A particle in a wavy disc with the harmonics 1, 2 and 3

A hard wall follows (1.5ρ cos t, ρ sin t), with ρ = 1 + 0.15 cos t − 0.1 cos 2t − 0.15 cos 3t. Bound the lowest eigenvalue λ of the continuum −∇² inside.

Bounds, including those on the sums u and v, are rounded outwards (lower ones down, upper ones up). Percentages come from the printed bounds.

The area is 1.54125π, so Faber–Krahn gives λ ≥ 3.752. In polar coordinates, these two sums solve −∇²ψ = k²ψ exactly, for k = 1.96 and 2.04:

u = J₀(1.96r) + 0.49 J₁(1.96r) cos θ + 0.4 J₂(1.96r) cos 2θ − 0.72 J₃(1.96r) cos 3θ + 0.66 J₄(1.96r) cos 4θ − 2.5 J₅(1.96r) cos 5θ
v = J₀(2.04r) + 0.5 J₁(2.04r) cos θ + 0.27 J₂(2.04r) cos 2θ − 0.61 J₃(2.04r) cos 3θ + 0.29 J₄(2.04r) cos 4θ − 1.7 J₅(2.04r) cos 5θ

Along the part of the wall that symmetry doesn't repeat, with each term rounded to three decimals and left out if that gives zero:

t | r, θ | u on the wall | v on the wall
0° | 1.350, 0.0° | −0.118 + 0.224 + 0.186 − 0.176 + 0.059 − 0.063 = 0.112 | −0.166 + 0.212 + 0.128 − 0.161 + 0.029 − 0.051 = −0.009
15° | 1.402, 10.1° | −0.163 + 0.206 + 0.178 − 0.163 + 0.050 − 0.047 = 0.061 | −0.209 + 0.192 + 0.122 − 0.149 + 0.025 − 0.038 = −0.057
30° | 1.503, 21.1° | −0.241 + 0.164 + 0.144 − 0.097 + 0.008 + 0.026 = 0.004 | −0.282 + 0.146 + 0.097 − 0.088 + 0.004 + 0.021 = −0.102
45° | 1.545, 33.7° | −0.270 + 0.134 + 0.075 + 0.043 − 0.063 + 0.110 = 0.029 | −0.307 + 0.117 + 0.050 + 0.039 − 0.031 + 0.088 = −0.044
60° | 1.461, 49.1° | −0.210 + 0.125 − 0.028 + 0.172 − 0.072 + 0.037 = 0.024 | −0.253 + 0.113 − 0.019 + 0.157 − 0.036 + 0.029 = −0.009
75° | 1.282, 68.1° | −0.055 + 0.090 − 0.129 + 0.144 + 0.002 − 0.047 = 0.005 | −0.104 + 0.087 − 0.090 + 0.132 + 0.001 − 0.038 = −0.012
90° | 1.100, 90.0° | 0.135 − 0.154 + 0.029 = 0.010 | 0.086 − 0.109 + 0.015 = −0.008
105° | 0.980, 111.9° | 0.269 − 0.106 − 0.097 − 0.077 + 0.001 + 0.014 = 0.004 | 0.224 − 0.108 − 0.069 − 0.072 + 0.011 = −0.014
120° | 0.945, 130.9° | 0.309 − 0.187 − 0.018 − 0.064 − 0.016 − 0.005 = 0.019 | 0.265 − 0.190 − 0.013 − 0.060 − 0.008 − 0.004 = −0.010
135° | 1.004, 146.3° | 0.242 − 0.236 + 0.053 − 0.017 − 0.015 − 0.016 = 0.011 | 0.196 − 0.238 + 0.038 − 0.016 − 0.008 − 0.013 = −0.041
150° | 1.142, 158.9° | 0.090 − 0.252 + 0.119 + 0.055 + 0.003 − 0.008 = 0.007 | 0.040 − 0.249 + 0.084 + 0.051 + 0.002 − 0.006 = −0.078
165° | 1.287, 169.9° | −0.060 − 0.237 + 0.169 + 0.137 + 0.038 + 0.032 = 0.079 | −0.109 − 0.228 + 0.117 + 0.126 + 0.019 + 0.026 = −0.049
180° | 1.350, 180.0° | −0.118 − 0.224 + 0.186 + 0.176 + 0.059 + 0.063 = 0.142 | −0.166 − 0.212 + 0.128 + 0.161 + 0.029 + 0.051 = −0.009

A fine grid with a bound on the second derivative proves u ≥ 0.0025 and v ≤ −0.0073 on the whole wall. As v(0) = 1, a nodal domain of v lies inside, so λ ≤ 2.04² = 4.1616. If u were negative somewhere inside, that nodal domain would have the level 1.96², and so by Faber–Krahn an area of at least 1.505π. For r ≤ 0.2, |Jₘ(x)| ≤ (x/2)ᵐ/m! gives u ≥ J₀(0.392) − 0.105 > 0. The remaining area 1.50125π is too small. So u is positive, and by Barta λ ≥ 1.96² = 3.8416. Linear programs for the coefficients, which must leave a margin for the gaps in the grid, give:

highest order | lower | upper | gap/upper | time
0 | 2.41 | 6.49 | 63% | 0.3 s
1 | 2.71 | 4.84 | 44% | 0.5 s
2 | 3.13 | 4.78 | 35% | 0.5 s
4 | 3.70 | 4.26 | 13% | 0.6 s
7 | 3.87 | 4.10 | 5.6% | 0.8 s
11 | 3.953 | 4.013 | 1.5% | 1.1 s
17 | 3.971 | 3.995 | 0.60% | 1.5 s

The best lower bound, 3.971, beats Faber–Krahn by 5.8%.